Bose–Bose mixture on the chain at filling 1/2 + 1/2

Each site of the infinite chain holds any number of bosons a and b, with n = n_a + n_b. A site has 2 neighbours.
H = −Σ_⟨ij⟩ K_ij + Σ u_i, with K_ij = a_i†a_j + b_i†b_j + h.c. and u = 2n_a(n_a − 1) + 2n_b(n_b − 1) − n_a n_b.
Bound e, the lowest energy per site at mean density ⟨n_a⟩ = 1/2 and ⟨n_b⟩ = 1/2.

Bounds and percentage ranges are rounded outwards (lower ends down, upper ends up). Gaps and other percentages come from the printed numbers.

Anderson's bound writes H as a sum of overlapping cluster Hamiltonians h, each at least its lowest level. A chemical potential handles the density: replacing u by v = u + 1.3n shifts e by 1.3. Each h conserves N = Σ n, so small N can be diagonalized (levels at or near the minimum are rounded down, to certified floors). For the tail of large N, h is bounded by a sum of one-site floors, since ±K_ij ≤ n_i + n_j, and minimizing over the composition gives u ≥ ¾n² − 2n.
A bond has h = −K₁₂ + ½(v₁ + v₂). On |a, b⟩, |ab, 0⟩ (symmetrized) it is [1.3, −2; −2, 0.8]. For N = 0…6 the lowest levels, with their (N_a, N_b), are 0, −0.35 (1, 0), −0.9656 (1, 1), −0.799 (2, 1), −0.884 (2, 2), 0.034 (3, 2), 0.701 (3, 3). For whole n the floor is 0.375n² − 1.35n ≥ n − 3.675 on each end, so h ≥ N − 7.35, which is at least −0.35 from N = 7 on. So e ≥ −1.3 − 0.9656 ≥ −2.266.

For the star of bonds around a site, let h be 0.58u + 0.85n at the centre, plus the mean of 0.42u + 0.78n − K over its 2 neighbours. For N = 0…5 the lowest levels, with their (N_a, N_b), are 0, −0.124 (1, 0), −0.3817 (1, 1), −0.335 (2, 1), −0.3812 (2, 2), −0.127 (3, 2), and none is below 0.035 from there to N = 9. For whole n the floor is 0.435n² − 1.31n ≥ 0.6n − 2.08 on the centre and 0.1575n² − 0.53n ≥ 0.6n − 2 on each of 2 tips, so h ≥ 0.6N − 6.08, which is at least −0.08 from N = 10 on. The stars add up to H with u replaced by u + 1.63n, so e ≥ −1.63 − 0.3817 ≥ −2.012.

Trial states bound e from above. The best Gutzwiller product of one-site states that was found has probabilities P(0), P(1), … ≈ 0.320, 0.408, 0.230, 0.039, 0.003, <0.001, … with |⟨a⟩| = 0.66 and |⟨b⟩| = 0.66. From its unrounded amplitudes, on-site energy 0.02 and hopping −1.74 give e ≤ −1.720. Products of clusters of 2 sites, holding 1/2 of the bonds, give −1.767. Matrix-product states of bond dimension 2, 4 and 8 give −1.800, −1.858 and −1.869.

In the table, a cluster's bonds first have equal weights within a class, each with its share of its ends. Then each u, n_a, n_b and bond gets its own weight. The chemical potential is optimized for every entry. Sectors up to the listed N are certified one by one, on symmetric states, which hold the lowest level by Perron–Frobenius. Gaps from the reweighted bounds to −1.869 are relative to T = 1.79, the size of the hopping energy in the matrix-product state.
clusters | sites | N ≤ | states in the largest sector | e ≥ (equal) | e ≥ (reweighted) | gap | seconds
bonds | 2 | 18 | 50 | −2.266 | −2.266 | 22% | 0.6
stars | 3 | 11 | 300 | −2.014 | −2.012 | 8.0% | 1
4 consecutive sites | 4 | 14 | 7200 | −1.998 | −1.979 | 6.1% | 9

Once averaged over the lattice's symmetries, a state has the same ⟨n⟩, ⟨u⟩ and ⟨K⟩ throughout each class, and reweighting exploits that. The optimum of the equally weighted 4 consecutive sites has these uncertified averages:
part | averages | its best share of the class's u or K
α: 2 sites of degree 1 | ⟨n⟩ = 1.00, ⟨u⟩ = −0.193 | 0.17
β: 2 sites of degree 2 | ⟨n⟩ = 1.00, ⟨u⟩ = −0.118 | 0.83
2 bonds α–β | ⟨K⟩ = 1.91 | 0.50
1 bond β–β | ⟨K⟩ = 1.74 | 0.50
After reweighting, ⟨u⟩ = −0.123 on sites and ⟨K⟩ = 1.86 on bonds. Leaving the weights of n, of u or of the bonds unoptimized gives −1.988, −1.988 or −1.993. With all weights free, also making equivalent sites agree on every P(n) up to n = 4 adds nothing visible. At the reweighted optimum (−1.979) the 4-site cluster has N = 4, and P(n) ≈ 0.302, 0.422, 0.251, 0.024, 0.001, <0.001, … on a site of degree 2, against 0.308, 0.416, 0.245, 0.029, 0.002, <0.001, … in the matrix-product state. Thus −1.979 ≤ e ≤ −1.869, and the Gutzwiller bound is too high by 8.3% to 15% of T.

With the hopping scaled by s, using reweighted stars:
s | e ≥ | Gutzwiller e ≤
1/4 | −0.710 | −0.590
1/2 | −1.108 | −0.909
3/4 | −1.550 | −1.297
5/4 | −2.485 | −2.164
3/2 | −2.965 | −2.621
2 | −3.938 | −3.558
As e is concave in s, the true hopping energy at s = 1 is at least (−3.938 + 1.869)/1 = −2.069 and at most (−1.869 + 0.71)/0.75 < −1.545.